Tsirelson's bound for a Bell operator with 4 + 3 observables

Hermitian operators Aᵢ on one system and Bⱼ on another all square to 1. Let E₀ be the least mean of H over all such operators and all states. Does the bound for numbers ±1 still hold?
  (a) H = A₁(2B₁ + B₂ + 2B₃) + A₂(B₁ − B₂ − 2B₃) + A₃(2B₁ − B₃) + A₄(2B₁ − B₃)
  (b) H = A₁(2B₁ + B₂ + B₃) + A₂(2B₁ − 2B₂ + 2B₃) + A₃(2B₁ − B₃) + A₄(B₁ − B₃)
  (c) H = A₁(B₁ + 2B₂ + 3B₃) + A₂(2B₁ − 2B₂ − B₃) + A₃(2B₁ + 3B₃) + A₄(2B₁ − 2B₃)
  (d) H = A₁(2B₁ + 2B₂ + 2B₃) + A₂(B₁ + 2B₂ + 2B₃) + A₃(2B₁ − 2B₃) + A₄(2B₁ + 2B₃)

Bounds are rounded outwards (lower ones down, upper ones up). Percentages come from the rounded numbers as printed.

(a) Write H = Σ AᵢCᵢ. With numbers ±1, the best A's give −Σ|Cᵢ|, and B₁ = 1 loses nothing. The signs of the B's give Σ|Cᵢ| = 9 for +++, 9 for ++−, 5 for +−+, 11 for +−−. So classically H ≥ −11.

For operators, with braces for anticommutators,
  C₁² = 9 + 2{B₁, B₂} + 4{B₁, B₃} + 2{B₂, B₃}
  C₂² = 6 − {B₁, B₂} − 2{B₁, B₃} + 2{B₂, B₃}
  C₃² = 5 − 2{B₁, B₃}
  C₄² = 5 − 2{B₁, B₃}
Weights are chosen roughly in proportion to 1/√⟨Cᵢ²⟩ at a numerical minimum of ⟨H⟩. The anticommutators cancel or fit into squares: W = 3C₁² + 2C₂² + 3C₃² + 3C₄² = 69 + 4{B₁, B₂} − 4{B₁, B₃} + 10{B₂, B₃} = 91 − [2(B₁ − 2B₂ + 2B₃)² + 2(B₂ − B₃)²] ≤ 91. As ⟨AᵢCᵢ⟩² ≤ ⟨Cᵢ²⟩, Cauchy–Schwarz gives ⟨H⟩² ≤ (1/3 + 1/2 + 1/3 + 1/3)·91 = 273/2, and E₀ ≥ −√546/2 ≥ −11.6834.

In a singlet, spin components along unit vectors a and b have the mean product −a·b, so an Aᵢ along Cᵢ gives minus its length. With Pauli matrices Z and X, take B₁ = Z, B₂ = X, B₃ = −(3/5)Z + (4/5)X. Then
  C₁ = (4/5)Z + (13/5)X, of length √185/5
  C₂ = (11/5)Z − (13/5)X, of length √290/5
  C₃ = (13/5)Z − (4/5)X, of length √185/5
  C₄ = (13/5)Z − (4/5)X, of length √185/5
and ⟨H⟩ ≤ −11.5667, which breaks the classical bound.

Hence −11.6834 ≤ E₀ ≤ −11.5667, a gap of 21% of the trial state's violation of the classical bound (11.5667 − 11 = 0.5667).

(b) The signs of the B's give Σ|Cᵢ| = 7 for +++, 9 for ++−, 9 for +−+, 7 for +−−. So classically H ≥ −9.

For operators,
  C₁² = 6 + 2{B₁, B₂} + 2{B₁, B₃} + {B₂, B₃}
  C₂² = 12 − 4{B₁, B₂} + 4{B₁, B₃} − 4{B₂, B₃}
  C₃² = 5 − 2{B₁, B₃}
  C₄² = 2 − {B₁, B₃}
Then W = 2C₁² + C₂² + 2C₃² + 4C₄² = 42 − 2{B₂, B₃} = 46 − [2(B₂ + B₃)²] ≤ 46. So ⟨H⟩² ≤ (1/2 + 1 + 1/2 + 1/4)·46 = 207/2, and E₀ ≥ −3√46/2 ≥ −10.1735.

Take B₁ = Z, B₂ = X, B₃ = −X. Then
  C₁ = 2Z, of length 2
  C₂ = 2Z − 4X, of length 2√5
  C₃ = 2Z + X, of length √5
  C₄ = Z + X, of length √2
and ⟨H⟩ = −2 − √2 − 3√5 ≤ −10.1224, which breaks the classical bound.

Hence −10.1735 ≤ E₀ ≤ −10.1224, a gap of 4.6% of the trial state's violation of the classical bound (10.1224 − 9 = 1.1224).

(c) The signs of the B's give Σ|Cᵢ| = 12 for +++, 6 for ++−, 10 for +−+, 14 for +−−. So classically H ≥ −14.

For operators,
  C₁² = 14 + 2{B₁, B₂} + 3{B₁, B₃} + 6{B₂, B₃}
  C₂² = 9 − 4{B₁, B₂} − 2{B₁, B₃} + 2{B₂, B₃}
  C₃² = 13 + 6{B₁, B₃}
  C₄² = 8 − 4{B₁, B₃}
Then W = 3C₁² + 4C₂² + 5C₃² + 6C₄² = 191 − 10{B₁, B₂} + 7{B₁, B₃} + 26{B₂, B₃} = 249 − [(1/3)(3B₁ + 10B₂ − 7B₃)² + (8/3)(B₂ − B₃)²] ≤ 249. So ⟨H⟩² ≤ (1/3 + 1/4 + 1/5 + 1/6)·249 = 4731/20, and E₀ ≥ −15.3802.

Take B₁ = Z, B₂ = −(5/13)Z − (12/13)X, B₃ = −X. Then
  C₁ = (3/13)Z − (63/13)X, of length 3√442/13
  C₂ = (36/13)Z + (37/13)X, of length √2665/13
  C₃ = 2Z − 3X, of length √13
  C₄ = 2Z + 2X, of length 2√2
and ⟨H⟩ ≤ −15.2566, which breaks the classical bound.

Hence −15.3802 ≤ E₀ ≤ −15.2566, a gap of 9.8% of the trial state's violation of the classical bound (15.2566 − 14 = 1.2566).

(d) The signs of the B's give Σ|Cᵢ| = 15 for +++, 7 for ++−, 7 for +−+, 9 for +−−. So classically H ≥ −15.

For operators,
  C₁² = 12 + 4{B₁, B₂} + 4{B₁, B₃} + 4{B₂, B₃}
  C₂² = 9 + 2{B₁, B₂} + 2{B₁, B₃} + 4{B₂, B₃}
  C₃² = 8 − 4{B₁, B₃}
  C₄² = 8 + 4{B₁, B₃}
Then W = C₁² + C₂² + 4C₃² + 2C₄² = 69 + 6{B₁, B₂} − 2{B₁, B₃} + 8{B₂, B₃} = 93 − [(2B₁ − 3B₂ + B₃)² + 5(B₂ − B₃)²] ≤ 93. So ⟨H⟩² ≤ (1 + 1 + 1/4 + 1/2)·93 = 1023/4, and E₀ ≥ −√1023/2 ≥ −15.9922.

Take B₁ = Z, B₂ = (12/13)Z + (5/13)X, B₃ = (4/5)Z + (3/5)X. Then
  C₁ = (354/65)Z + (128/65)X, of length 2√1417/13
  C₂ = (289/65)Z + (128/65)X, of length √99905/65
  C₃ = (2/5)Z − (6/5)X, of length 2√10/5
  C₄ = (18/5)Z + (6/5)X, of length 6√10/5
and ⟨H⟩ ≤ −15.7136, which breaks the classical bound.

Hence −15.9922 ≤ E₀ ≤ −15.7136, a gap of 39% of the trial state's violation of the classical bound (15.7136 − 15 = 0.7136).